Two-dimensional H₂⁺ at a bond length of 1 in an elliptical cavity, odd in z: a lower bound from the local energy, built term by term

An electron moves in the xz plane around two fixed nuclei on the z axis: A, of charge 1, at z = −0.5, and B, of charge 1, at z = 0.5. Its distances are a from A and b from B. A hard wall confines it to a + b ≤ 5. E is the lowest level that is odd in z. In atomic units, without the constant Coulomb energy between A and B,
  H = −∇²/2 + V, with V = −1/a − 1/b.
A large variational calculation gives E ≈ −1.99860 (computed). The task is to prove a lower bound without a basis set.

Use the elliptic coordinates λ = a + b and μ = a − b, and let p = λ² − μ², so that 1 ≤ λ ≤ 5, −1 ≤ μ ≤ 1 and V = −4λ/p. The lowest state is unique and has no nodes beyond those that its symmetry forces, so it is χ times a function of λ and μ that is even in μ, where χ = z. As ∇²χ = 0, ∇²(χf) = χΔf, where Δf = ∇²f + 2∇χ·∇f/χ. Then
  |∇λ|² = 4(λ² − 1)/p, |∇μ|² = 4(1 − μ²)/p, ∇λ·∇μ = 0, Δλ = 12λ/p − 8/(λp), Δμ = 8/(μp) − 12μ/p.

The local energy of φ = χ exp(−S) is
  W = Hφ/φ = V + ΔS/2 − |∇S|²/2.
For any state ψ of this form, integration by parts gives ⟨ψ|H − W|ψ⟩ = ∫|∇ψ − ψ∇φ/φ|²/2 ≥ 0, so E ≥ inf W (Barta's inequality). Here S must be finite inside the region. It may have cusps, but no kink across a line, which would add a delta function to W. W is concave in the coefficients of S, so optimizing them is a convex problem with one constraint for each configuration, and only a few constraints are active. Adding a multiple of f to S changes W at the rate Δf/2 − ∇S·∇f. It can raise the best bound by at most its coefficient times the sum of these rates, weighted by the active constraints' Lagrange multipliers. Limits are for ε → 0⁺. Where W diverges, the constraint is that its leading coefficient is not negative, and the rates are those of that coefficient. The rates use the printed coefficients. Multipliers and optimized values are only computed. The multipliers add up to 1, apart from those where W diverges, and negligible ones are left out. “Proved” means that W ≥ the bound, with its denominators cleared, was verified rigorously for all configurations by Bernstein subdivision. Proved bounds are rounded down, and the gaps and their percentages come from the bounds and E as printed.

Start with S = αλ + β ln(5 − λ), for which
  W = −4α/(λp) + 2(3α − 2)λ/p + 4β/(λp(5 − λ)) − 6βλ/(p(5 − λ)) − 2β(λ² − 1)/(p(5 − λ)²) − 2(α − β/(5 − λ))²(λ² − 1)/p.
With β = −0.007 and α = 2, E ≥ −6.4 is proved, which leaves a gap of 4.4 to the computed E.
At the optimum, the active constraints are:
  (1) λ = 4.68, μ = 1 (on the axis, 1.8 from B): multiplier 1
  (2) λ = 1 + ε, μ = 1 (at B): εW → α − β/4 − 2, multiplier 6.8
Constraint (1) lies on μ = 1, where
  W = 4β/(λ(5 − λ)(λ² − 1)) − 6βλ/((5 − λ)(λ² − 1)) − 2β/(5 − λ)² − 4α/(λ(λ² − 1)) + 2(3α − 2)λ/(λ² − 1) − 2(α − β/(5 − λ))².

Each new term comes from a scan of simple ones, with constants sized from the variational wave function. Every candidate in turn is added, with all the coefficients roughly optimized, and one is picked by how much of the gap it closes, with a penalty for a long Δf. The other candidates shown are sampled afterwards, favouring those that gain, but leaving out any that beat it or nearly tie. Pairs of the candidates shown are tried too, though some may be skipped. A pair is kept only if it looks clearly better than those tried that include the term picked and have no tiny coefficient. The search also tries dropping a term that it added earlier, or changing any constant in it. These tries are reported only when they are adopted.

Round 1. About 35 candidates are tried for a term γf, including these:
  f = ln(λ² + μ²), Δf = 16(1 + λ² + μ²)/(λ² + μ²)².
  f = ln(λ), Δf = 4(2 − 1/λ²)/p.
  f = ln(10 + λ²), Δf = (8(4λ² − 3)/(10 + λ²) + 16(λ² − λ⁴)/(10 + λ²)²)/p.
  f = λ², Δf = 8(4λ² − 3)/p.
  f = 1/λ², Δf = −8/(λ⁴p).
  f = ln(0.5 + λ), Δf = (−8/(λ(0.5 + λ)) + 12λ/(0.5 + λ) − 4(λ² − 1)/(0.5 + λ)²)/p.
With all the coefficients optimized again:
  f | rates at (1), (2) | weighted sum | best γ | bound
  ln(λ² + μ²) | −2.9, 0 | −2.9 | −0.33 | −5.34
  ln(λ) | −1.5, 1 | 5.3 | 0.91 | −2.76
  ln(10 + λ²) | −2.0, 0.18 | −0.78 | −4.8 | −2.95
  λ² | −60, 2 | −46 | −0.29 | −3.17
  1/λ² | 0.16, −2 | −13 | −0.30 | −3.46
  ln(0.5 + λ) | −1.4, 0.67 | 3.2 | 1.9 | −2.82
Keep ln(λ), so that S = αλ + β ln(5 − λ) + γ ln(λ).
With γ = 0.9, β = −0.1 and α = 1.08, E ≥ −2.78 is proved, which leaves a gap of 0.78.
At the optimum, the active constraints are:
  (1) λ = 1.51, μ = 1 (on the axis, 0.26 from B): multiplier 0.92
  (2) λ = 4, μ = 1 (on the axis, 1.5 from B): multiplier 0.08
  (3) λ = 1 + ε, μ = 1 (at B): εW → α − β/4 + γ − 2, multiplier 2

Round 2. About 25 candidates are tried for a term δf, including these:
  f = μ²/λ, Δf = 12(2/λ − 3μ²/λ)/p.
  f = μ², Δf = 8(3 − 4μ²)/p.
  f = μ⁴/λ², Δf = 8(10μ²/λ² − μ⁴/λ⁴ − 12μ⁴/λ²)/p.
  f = 1/λ, Δf = −4/(λp).
  f = μ²/(5 + λ), Δf = (8(3 − 4μ²)/(5 + λ) + 8μ²/(λ(5 + λ)²) − 12λμ²/(5 + λ)² + 8μ²(λ² − 1)/(5 + λ)³)/p.
  f = ln(4 + μ) + ln(4 − μ), Δf = −8(48 − 65μ² + 2μ⁴)/((λ² − μ²)(μ² − 16)²).
With all the coefficients optimized again:
  f | rates at (1), (2), (3) | weighted sum | best δ | bound
  μ²/λ | −0.11, 0.25, −3 | −6.1 | −0.12 | −2.15
  μ² | −3.1, −0.27, −2 | −6.9 | −0.12 | −2.02
  μ⁴/λ² | 0.62, 0.14, −6 | −11 | −0.060 | −2.32
  1/λ | 1.96, 0.318, −1 | −0.17 | −0.052 | −2.75
  μ²/(5 + λ) | −0.42, 0.026, −0.36 | −1.1 | −0.74 | −2.05
  ln(4 + μ) + ln(4 − μ) | 0.21, 0.018, 0.13 | 0.45 | 1.8 | −2.04
Keep μ², so that S = αλ + β ln(5 − λ) + γ ln(λ) + δμ².
With δ = −0.122, γ = 0.87, β = −0.26 and α = 0.8232, E ≥ −2.026 is proved, which leaves a gap of 0.027.
At the optimum, the active constraints are:
  (1) λ = 1.55, μ = 0.88 (0.34 from B): multiplier 0.75
  (2) λ = 3.8, μ = 0.9 (1.5 from B): multiplier 0.13
  (3) λ = 1, μ = 0.88 (between A and B, 0.060 from B): multiplier 0.12
Constraint (3) lies on λ = 1, where
  W = 4δ − 8δ²μ² + (4α − β + 4γ + 16δ − 8)/(2(1 − μ²)) − 12δμ²/(1 − μ²).

Round 3. About 25 candidates are tried for a term ηf, including these:
  f = μ⁴, Δf = 16(5μ² − 6μ⁴)/p.
  f = 1/λ.
  f = 1/λ².
  f = λ³, Δf = 12(5λ³ − 4λ)/p.
  f = ln(2 − μ²), Δf = (8(4μ² − 3)/(2 − μ²) + 16(μ⁴ − μ²)/(2 − μ²)²)/p.
  f = μ²/(2 + λ), Δf = (8(3 − 4μ²)/(2 + λ) + 8μ²/(λ(2 + λ)²) − 12λμ²/(2 + λ)² + 8μ²(λ² − 1)/(2 + λ)³)/p.
  f = ln(2 + μ) + ln(2 − μ), Δf = −8(12 − 17μ² + 2μ⁴)/((λ² − μ²)(μ² − 4)²).
The rates are left out, because not all their weighted sums are reliable.
With all the coefficients optimized again:
  f | best η | bound
  μ⁴ | 0.0025 | −2.0171
  1/λ | −0.064 | −2.0198
  1/λ² | −0.012 | −2.0195
  λ³ | −0.0035 | −2.0192
  ln(2 − μ²) | −0.0070 | −2.0187
  μ²/(2 + λ) | no gain (meaning under about 1% of what is left to gain)
  ln(2 + μ) + ln(2 − μ) | −0.051 | −2.0178
Some of their pairs, including the one that looked best, as ηf + ζg:
  f | g | best η, ζ | bound
  μ⁴ | λ³ | 0.0025, −0.0035 | −2.0122
  1/λ | λ³ | −0.083, −0.0055 | −2.0096
  λ³ | ln(2 − μ²) | −0.0035, −0.0070 | −2.0138
  1/λ | ln(2 + μ) + ln(2 − μ) | −0.064, −0.051 | −2.0136
Keep 1/λ and λ³, so that S = αλ + β ln(5 − λ) + γ ln(λ) + δμ² + η/λ + ζλ³.
With ζ = −0.0055, η = −0.08, δ = −0.122, γ = 0.738, β = −0.859 and α = 0.7443, E ≥ −2.0099 is proved, which leaves a gap of 0.011.
At the optimum, the active constraints are:
  (1) λ = 1.89, μ = 0.88 (0.51 from B): multiplier 0.64
  (2) λ = 1.08, μ = 0.88 (0.10 from B): multiplier 0.31
  (3) λ = 4, μ = 0.9 (1.6 from B): multiplier 0.05

Round 4. About 20 candidates are tried for a term κf, including these:
  f = ln(2 − μ²).
  f = μ⁴/λ².
  f = μ⁴.
  f = ln(1 + λ² − μ²), Δf = (16(λ² − μ² − λ⁴ + μ⁴)/(1 + λ² − μ²)² − 16(3 − 2λ² − 2μ²)/(1 + λ² − μ²))/p.
With all the coefficients optimized again:
  f | rates at (1), (2), (3) | weighted sum | best κ | bound
  ln(2 − μ²) | −0.32, −2.3, −0.021 | −0.92 | −0.0069 | −2.0042
  μ⁴/λ² | 1.1, 4.2, 0.13 | 2.0 | 0.0017 | −2.0071
  μ⁴ | 0.97, 6.9, 0.092 | 2.8 | 0.0024 | −2.0026
  ln(1 + λ² − μ²) | −2.6, 3.9, −2.5 | −0.58 | −0.0032 | −2.0084
Keep μ⁴, so that S = αλ + β ln(5 − λ) + γ ln(λ) + δμ² + η/λ + ζλ³ + κμ⁴.
With κ = 0.00245, ζ = −0.0055, η = −0.08, δ = −0.12624, γ = 0.737, β = −0.86 and α = 0.74234, E ≥ −2.0029 is proved, which leaves a gap of 0.0043.

In all, S = 0.74234λ − 0.86 ln(5 − λ) + 0.737 ln(λ) − 0.12624μ² − 0.08/λ − 0.0055λ³ + 0.00245μ⁴
gives E ≥ −2.0029. The gap is 0.098% of the first one. Optimized, all the terms give −2.0026, and leaving out one that was added earlier would give:
  without ln(λ): −2.053
  without μ²: −2.184
  without 1/λ: −2.0122
  without λ³: −2.0129